He⁺ in a hard sphere with a square-planar field and an electric field

In atomic units and without spin, H = ½p² − 2/r + 10(x⁴ − 6x²y² + y⁴) + 4z in the continuum ball r < 1, with ψ = 0 at its wall. Enclose E, the lowest level with L_z ≡ 1 mod 4. Levels are counted within that sector.

Bounds are rounded outwards (lower ones and floors down, upper ones up). Gaps come from the printed numbers.

Split off U = 10(x⁴ − 6x²y² + y⁴) + 4z, which is at least −10 − 4 = −14 in the ball. The rest separates, and local energies bound its first levels:
level | orbital (m) | at least | with U = −14
1 | 2p (1) | 6.30 | −7.70
2 | 3d (1) | 13.31 | −0.69
3 | 4f (−3) | 21.36 | 7.36
4 | 4f (1) | 21.36 | 7.36
5 | 3p (1) | 25.07 | 11.07
6 | 5g (−3) | 30.58 | 16.58

Try f = r(1 − r)Y(1, 1), where Y(ℓ, m) are normalized spherical harmonics with Condon–Shortley signs.
  (x⁴ − 6x²y² + y⁴)Y(1, 1) = r⁴[−(8√210/315)Y(3, −3) + (4√462/231)Y(5, 5) + (4√2310/3465)Y(5, −3)], and ⟨r⁴⟩ = 7/33.
  zY(1, 1) = r[(√5/5)Y(2, 1)], and ⟨r⟩ = 5/8.
With ⟨½p²⟩ = 21/2 and ⟨1/r⟩ = 7/4, E ≤ 10.5 − 3.5 ≤ 7.00, and the variance is 38.47. Temple's bound E ≥ ⟨H⟩ − variance/(ρ − ⟨H⟩) needs a floor ρ under level 2 but above ⟨H⟩, and −0.69 is too low.

To raise it, replace U by sU − 14(1 − s), so that every level rises with s. A floor ρ for one level then stays valid at larger s. There, each negative root of (H − ρ)v = μ(H − ρ)²v in a basis gives a floor ρ + 1/μ for one of the levels below (Lehmann). With 308 polynomials, and each s chosen beforehand from their Ritz values:
s | floor used | new floors, from level 1 | seconds, given the matrices
0.35 | 16.58 for level 6 | −2.83, 4.19, 12.07, 12.41, 15.97 | 0.03
0.55 | 15.97 for level 5 | −0.07, 6.98, 14.75, 15.29 | 0.03
1 | 14.75 for level 3 | 6.08, 13.22 | 0.03
With ρ = 13.22 as the floor for level 2, the single function f gives E ≥ 7.000 − 38.47/6.22 ≥ 0.8. Three orthogonal functions, each normalized, do better:
function | row of H | row of H² | coefficient
r(1 − r)Y(1, 1) | 7.000, 3.873, −0.978 | 87.465, 241.672, −40.681 | 50
r(1 − r)(r − 5/8)Y(1, 1) | 3.873, 28.200, −0.974 | 241.672, 1351.276, −78.173 | −9
r³(1 − r)Y(3, −3) | −0.978, −0.974, 24.750 | −40.681, −78.173, 1004.810 | 1
That mixture has ⟨H⟩ ≈ 16242.982/2582 ≈ 6.291, ⟨H²⟩ ≈ 108954.88/2582 ≈ 42.198 and variance 2.62, so 5.91 ≤ E ≤ 6.30.

Lehmann's lower bound is Temple's for the best mixture. Here it and Ritz's upper bound use polynomials in r, x, y and z that vanish at the wall, and Δ ≈ 7.14 is the distance to level 2.
degree | functions | Lehmann from 13.22 | Ritz | gap/Δ | seconds, given the matrices
2 | 1 | 0.8 | 7.1 | 0.88 | 0.003
3 | 3 | 5.89 | 6.20 | 0.043 | 0.003
4 | 7 | 5.95 | 6.12 | 0.024 | 0.003
5 | 13 | 6.00 | 6.11 | 0.015 | 0.003
6 | 22 | 6.044 | 6.094 | 0.0070 | 0.003
8 | 50 | 6.08909 | 6.08986 | 1.1e-4 | 0.004
10 | 95 | 6.08967 | 6.08982 | 2.1e-5 | 0.007
12 | 161 | 6.08980959 | 6.08981054 | 1.3e-7 | 0.02
The first floor, −0.69, is below E itself.

The best function has ⟨x⁴ − 6x²y² + y⁴⟩ ≈ −0.0111 (f has 0) and ⟨z⟩ ≈ −0.0785 (f has 0), and its largest weights are 0.9753 on Y(1, 1), 0.0218 on Y(2, 1), 0.0023 on Y(3, −3), 5.1e-4 on Y(5, 5) and 8.9e-5 on Y(3, 1) (uncertified).

Scaling the applied fields:
factor | steps in s | level 2's floor before | after | lower | upper
0.1 | 1 | 11.91 | 13.30 | 6.3019 | 6.3020
0.3 | 1 | 9.11 | 13.30 | 6.2846 | 6.2847
0.7 | 2 | 3.51 | 13.26 | 6.1986 | 6.1987
1 | 3 | −0.69 | 13.22 | 6.0898 | 6.0899
1.3 | 4 | −4.89 | 13.16 | 5.9440 | 5.9441